One electron on the bare nuclei of C₂H₈Si₂ (SMILES [SiH3]/C=C/[SiH3])

The 12 nuclei of C₂H₈Si₂ are fixed by this idealized Z-matrix, in bohr and degrees:
Si1
C2 Si1 3.45
C3 C2 2.55 Si1 126
Si4 C3 3.45 C2 126 Si1 180
H5 Si1 2.8 C2 110 C3 120
H6 Si1 2.8 C2 110 C3 −120
H7 Si1 2.8 C2 110 C3 0
H8 C2 2.05 Si1 113 H5 −60
H9 C3 2.05 C2 121 Si1 0
H10 Si4 2.8 C3 110 C2 120
H11 Si4 2.8 C3 110 C2 0
H12 Si4 2.8 C3 110 C2 −120
One nonrelativistic electron in ℝ³ has H = −½Δ − Σ Zᵢ/rᵢ in atomic units. We enclose the deepest levels of this ion, C₂H₈Si₂⁴⁷⁺.

Bounds are rounded outwards (lower ones down, upper ones up). Percentages come from the printed numbers.

Near a nucleus Z, the other 11 attract by Φ + U₁ + U₂ + …, where the multipole Uₗ has the angular mean square (Mₗrˡ)²/(2l+1), so M₁ is the field. Its 1s level should be near e = −Z²/2 − Φ. Distances are shown rounded, but all sums use them unrounded.
Si1 and Si4: Φ = 6/3.45 + 6/5.36 + 14/8.65 + 3×1/2.8 + 1/4.65 + 1/5.73 + 2×1/10.2 + 1/9.37 ≈ 6.241, so e ≈ −104.241. The fields at Si1, 0.50 from C2, 0.21 from C3, 0.19 from Si4, 0.13 from H5 and 7 more, combine to M₁ = 0.851; M₂ = 0.167 and M₃ = 0.078.

Cutting space into disjoint balls and their exterior, with Neumann conditions, lowers every level. For a nucleus alone in a ball of radius d, the slopes of hydrogen's regular s and p solutions at Zd give floors, in units of Z²: Si (d = 1) has its first two levels above −0.501×196 and −0.127×196; C (d = 0.7) has no level under −0.522×36; H (d = 0.6) has no level under −2.557. In Si1's ball the others attract by at most Σ Z/(distance − 1) ≈ 6/2.45 + 6/4.36 + 14/7.65 + 3×1/1.8 + 1/3.65 + 1/4.73 + 2×1/9.21 + 1/8.37, which rounds up to 8.2. The exterior's potential is harmonic, so it is lowest on some ball's surface. For each ball, here are that attraction, the floors under its first two levels, and the floor under the potential on its surface.
ball | others | first | second | surface
Si1, Si4 | 8.2 | −106.4 | −33.1 | −22.2
C2, C3 | 13.6 | −32.4 | – | −22.2
H8 (the worst H) | 13.4 | −16.0 | – | −15.1
So at most 2 levels lie under ρ = −33.1, set by Si1's second level, and the ground energy is at least −106.4, against −1152 for the united atom. The balls tried give no ρ a full hartree above the 1s levels of C, so those aren't enclosed.

With that count, Temple's lower bound lies about σ²/(−33.1 − e) under the energy of a trial function with variance σ². A plain 1s has σ² ≈ M₁²/Z² + 9M₂²/2Z⁴ + 45M₃²/Z⁶. The factor 1 + Σ Uₗ(1/(lZ²) + r/((l+1)Z)), over l ≤ L, cancels those multipoles and gains about 9M₁²/4Z⁴ + 15M₂²/2Z⁶ + 525M₃²/8Z⁸.
Si1 and Si4: σ² ≈ 0.851²/196 + 0.167²/8537 + 0.078²/167323 ≈ 0.0037, and with every remainder bounded it is at most 0.0038, costing 0.0038/71.1 = 5.3×10⁻⁵. Polarizing gains 4.2×10⁻⁵ + 2.8×10⁻⁸ + 2.7×10⁻¹⁰, and leaves σ² ≤ 3.6×10⁻⁶, 5.2×10⁻⁸, 1.4×10⁻⁸ for L = 1, 2, 3.

Lehmann's method treats the 2 functions together: if (H−λ)(H−ρ) is negative on the span of m of them, m levels lie between λ and ρ. Terms between sites are bounded by Cauchy–Schwarz. This and Ritz's upper bounds take 0.2 s of interval arithmetic. The table has each level's enclosure without polarization, its widths before rounding as L grows, and the best enclosure.
level | near | L=0 | widths at L=1, 2, 3 | best | width/Φ
1 | Si1/Si4 | [−104.240701, −104.240647] | 5×10⁻⁸, 7×10⁻¹⁰, 2×10⁻¹⁰ | [−104.240690393, −104.240690392] | 2×10⁻⁸%
2 | Si1/Si4 | [−104.240701, −104.240647] | 5×10⁻⁸, 7×10⁻¹⁰, 2×10⁻¹⁰ | [−104.240690393, −104.240690392] | 2×10⁻⁸%

Si1 and Si4, 8.65 apart, have an element of H − e of at most 2×10⁻¹⁸ between their functions. Levels 1 and 2 aren't resolved, and differ by at most 1.0×10⁻⁹. The balls' −106.4 was 2.1% too low.